Testing a local energy checked on a grid for a sum of exponentials

(a) A particle in three dimensions has H = −∇² + V with V = −20e^(−r) + e^(−2r) (ħ²/2m = 1). E₀ is its lowest energy. The ground state has no node, so work among s states. On u = rψ, with u(0) = 0, H acts as −u″ + Vu. Put z = 1 − e^(−r) ∈ (0, 1), so that z′ = 1 − z and V = −19 + 18z + z². Let C be the least value of Hξ/ξ at z = 1/4, 1/2 and 3/4, where ξ > 0 stands for u and has −ξ′/ξ = 11z/3 − 2/(3z). Prove or refute the claim E₀ ≥ C.
(b) As in (a), with V = −20e^(−r) + 2e^(−2r) (which becomes −18 + 16z + 2z²) and −ξ′/ξ = 10z/3 − 2/(3z).

Bounds are rounded outwards (lower ones down, upper ones up), and in the proof C is rounded towards E₀. Gaps and percentages come from the rounded numbers as printed.

(a) The local energy is −19 + 18z + z² + (2/(3z²) − 2/(3z) + 11/3 − 11z/3) − (4/(9z²) − 44/9 + 121z²/9) = 2/(9z²) − 2/(3z) − 94/9 + 43z/3 − 112z²/9, with the values
  z = 1/4: 32/9 − 8/3 − 94/9 + 43/12 − 7/9 = −27/4
  z = 1/2: 8/9 − 4/3 − 94/9 + 43/6 − 28/9 = −41/6
  z = 3/4: 32/81 − 8/9 − 94/9 + 43/4 − 7 = −2329/324
so C = −2329/324 < −7.188. But as z → 1 it tends to 2/9 − 2/3 − 94/9 + 43/3 − 112/9 = −9, which is lower, so Barta's inequality with ξ does not give C.

For real W(r), integrating ‖u′ + Wu‖² by parts gives H = A†A + U, with A = d/dr + W and U = V + W′ − W² (it is enough to treat u that vanish near r = 0). As A†A ≥ 0, E₀ ≥ inf U, and a number lies under U if the difference can be written with no negative term. With W = a/z + bz + kz², U = −(a² + a)/z² + a/z − 2ab + b − 19 + (−2ak − b + 2k + 18)z + (−b² − 2k + 1)z² − 2bkz³ − k²z⁴, and inf U is largest near a = −0.896, b = 5.11 and k = −1.94. For W = −7/(8z) + 5z − 15z²/8,
  W′ = 7/(8z²) − 7/(8z) + 5 − 35z/4 + 15z²/4 and W² = 49/(64z²) − 35/4 + 105z/32 + 25z² − 75z³/4 + 225z⁴/64
  U = 7/(64z²) − 7/(8z) − 21/4 + 191z/32 − 81z²/4 + 75z³/4 − 225z⁴/64
  z²(U + 79/12) = 7/64 − 7z/8 + 4z²/3 + 191z³/32 − 81z⁴/4 + 75z⁵/4 − 225z⁶/64 = (z − 1/4)²[z(z − 1/2)²(1725/128 − 225z/64) + (2889/1024)(z − 3/4)² + 815/24576 + 5z/2048] + (1 − z)(713/98304 − z/256) + 679/786432 ≥ 0
so E₀ ≥ −79/12 > −6.584. That exceeds C, so the claim is true here.

Upper bound. The mean energy of any trial state is at least E₀. The state u = z e^(−ar) has ⟨zⁿ⁺¹⟩/⟨zⁿ⟩ = (n + 3)/(2a + n + 3), and kinetic energy a(a + 1). So ⟨H⟩ = a(a + 1) − 19 + 54/(2a + 3) + 6/((a + 2)(2a + 3)), which has a minimum near a = 1.31, and a = 3/2 gives E₀ ≤ 15/4 − 19 + 9 + 2/7 = −167/28 < −5.964.

A more flexible state does better. Take u = (1 + 4z)φ with φ = z e^(−2r), so that u′/φ = 1/z + 5 − 16z. Averaging over the normalized φ², ⟨zⁿ⁺¹⟩/⟨zⁿ⟩ = (n + 3)/(n + 7), so ⟨1/z²⟩ = 15, ⟨1/z⟩ = 3, ⟨z⟩ = 3/7, ⟨z²⟩ = 3/14, ⟨z³⟩ = 5/42 and ⟨z⁴⟩ = 1/14. Then
  norm = ⟨1 + 8z + 16z²⟩ = 1 + 24/7 + 24/7 = 55/7
  kinetic = ⟨1/z² + 10/z − 7 − 160z + 256z²⟩ = 15 + 30 − 7 − 480/7 + 384/7 = 170/7
  potential = ⟨−19 − 134z − 159z² + 296z³ + 16z⁴⟩ = −19 − 402/7 − 477/14 + 740/21 + 8/7 = −3113/42
and E₀ ≤ (170/7 − 3113/42)/(55/7) = −2093/330 < −6.342.

So −6.584 ≤ E₀ ≤ −6.342, a gap of 3.8% of the binding energy. Numerically (uncertified) E₀ ≈ −6.3590. On the same scale the lower bound misses it by 3.5%, and the upper bounds −5.964 and −6.342 by 6.2% and 0.27%. C ≈ −7.1883 lies below the numerical E₀ by 13% of that scale.

(b) The local energy is −18 + 16z + 2z² + (2/(3z²) − 2/(3z) + 10/3 − 10z/3) − (4/(9z²) − 40/9 + 100z²/9) = 2/(9z²) − 2/(3z) − 92/9 + 38z/3 − 82z²/9, with the values
  z = 1/4: 32/9 − 8/3 − 92/9 + 19/6 − 41/72 = −485/72
  z = 1/2: 8/9 − 4/3 − 92/9 + 19/3 − 41/18 = −119/18
  z = 3/4: 32/81 − 8/9 − 92/9 + 19/2 − 41/8 = −4109/648
so C = −485/72 < −6.736. But as z → 1 it tends to 2/9 − 2/3 − 92/9 + 38/3 − 82/9 = −64/9, which is lower, so Barta's inequality with ξ does not give C.

With W = a/z + bz + kz², U = −(a² + a)/z² + a/z − 2ab + b − 18 + (−2ak − b + 2k + 16)z + (−b² − 2k + 2)z² − 2bkz³ − k²z⁴, and inf U is largest near a = −0.896, b = 4.89 and k = −1.74. For W = −9/(10z) + 49z/10 − 7z²/4,
  W′ = 9/(10z²) − 9/(10z) + 49/10 − 42z/5 + 7z²/2 and W² = 81/(100z²) − 441/50 + 63z/20 + 2401z²/100 − 343z³/20 + 49z⁴/16
  U = 9/(100z²) − 9/(10z) − 107/25 + 89z/20 − 1851z²/100 + 343z³/20 − 49z⁴/16
  z²(U + 101/16) = 9/100 − 9z/10 + 813z²/400 + 89z³/20 − 1851z⁴/100 + 343z⁵/20 − 49z⁶/16 = (z − 1/5)²[(z − 3/5)²[z(49/4 − 49z/16) + 557/200] + (1 − z)(531/500 − z) + 1471/46000] + (7/368)(z − 71/125)² ≥ 0
so E₀ ≥ −101/16 > −6.313. That exceeds C, so the claim is true here.

Upper bound. The state u = z e^(−ar) has ⟨zⁿ⁺¹⟩/⟨zⁿ⟩ = (n + 3)/(2a + n + 3), and kinetic energy a(a + 1). So ⟨H⟩ = a(a + 1) − 18 + 48/(2a + 3) + 12/((a + 2)(2a + 3)), which has a minimum near a = 1.28, and a = 3/2 gives E₀ ≤ 15/4 − 18 + 8 + 4/7 = −159/28 < −5.678.

A more flexible state does better. Take u = (1 + 5z)φ with φ = z e^(−2r), so that u′/φ = 1/z + 7 − 20z. Averaging over the normalized φ², ⟨zⁿ⁺¹⟩/⟨zⁿ⟩ = (n + 3)/(n + 7), so ⟨1/z²⟩ = 15, ⟨1/z⟩ = 3, ⟨z⟩ = 3/7, ⟨z²⟩ = 3/14, ⟨z³⟩ = 5/42 and ⟨z⁴⟩ = 1/14. Then
  norm = ⟨1 + 10z + 25z²⟩ = 1 + 30/7 + 75/14 = 149/14
  kinetic = ⟨1/z² + 14/z + 9 − 280z + 400z²⟩ = 15 + 42 + 9 − 120 + 600/7 = 222/7
  potential = ⟨−18 − 164z − 288z² + 420z³ + 50z⁴⟩ = −18 − 492/7 − 432/7 + 50 + 25/7 = −675/7
and E₀ ≤ (222/7 − 675/7)/(149/14) = −906/149 < −6.080.

So −6.313 ≤ E₀ ≤ −6.080, a gap of 3.8% of the binding energy. Numerically (uncertified) E₀ ≈ −6.1005. On the same scale the lower bound misses it by 3.5%, and the upper bounds −5.678 and −6.080 by 6.9% and 0.34%. C ≈ −6.7361 lies below the numerical E₀ by 10% of that scale.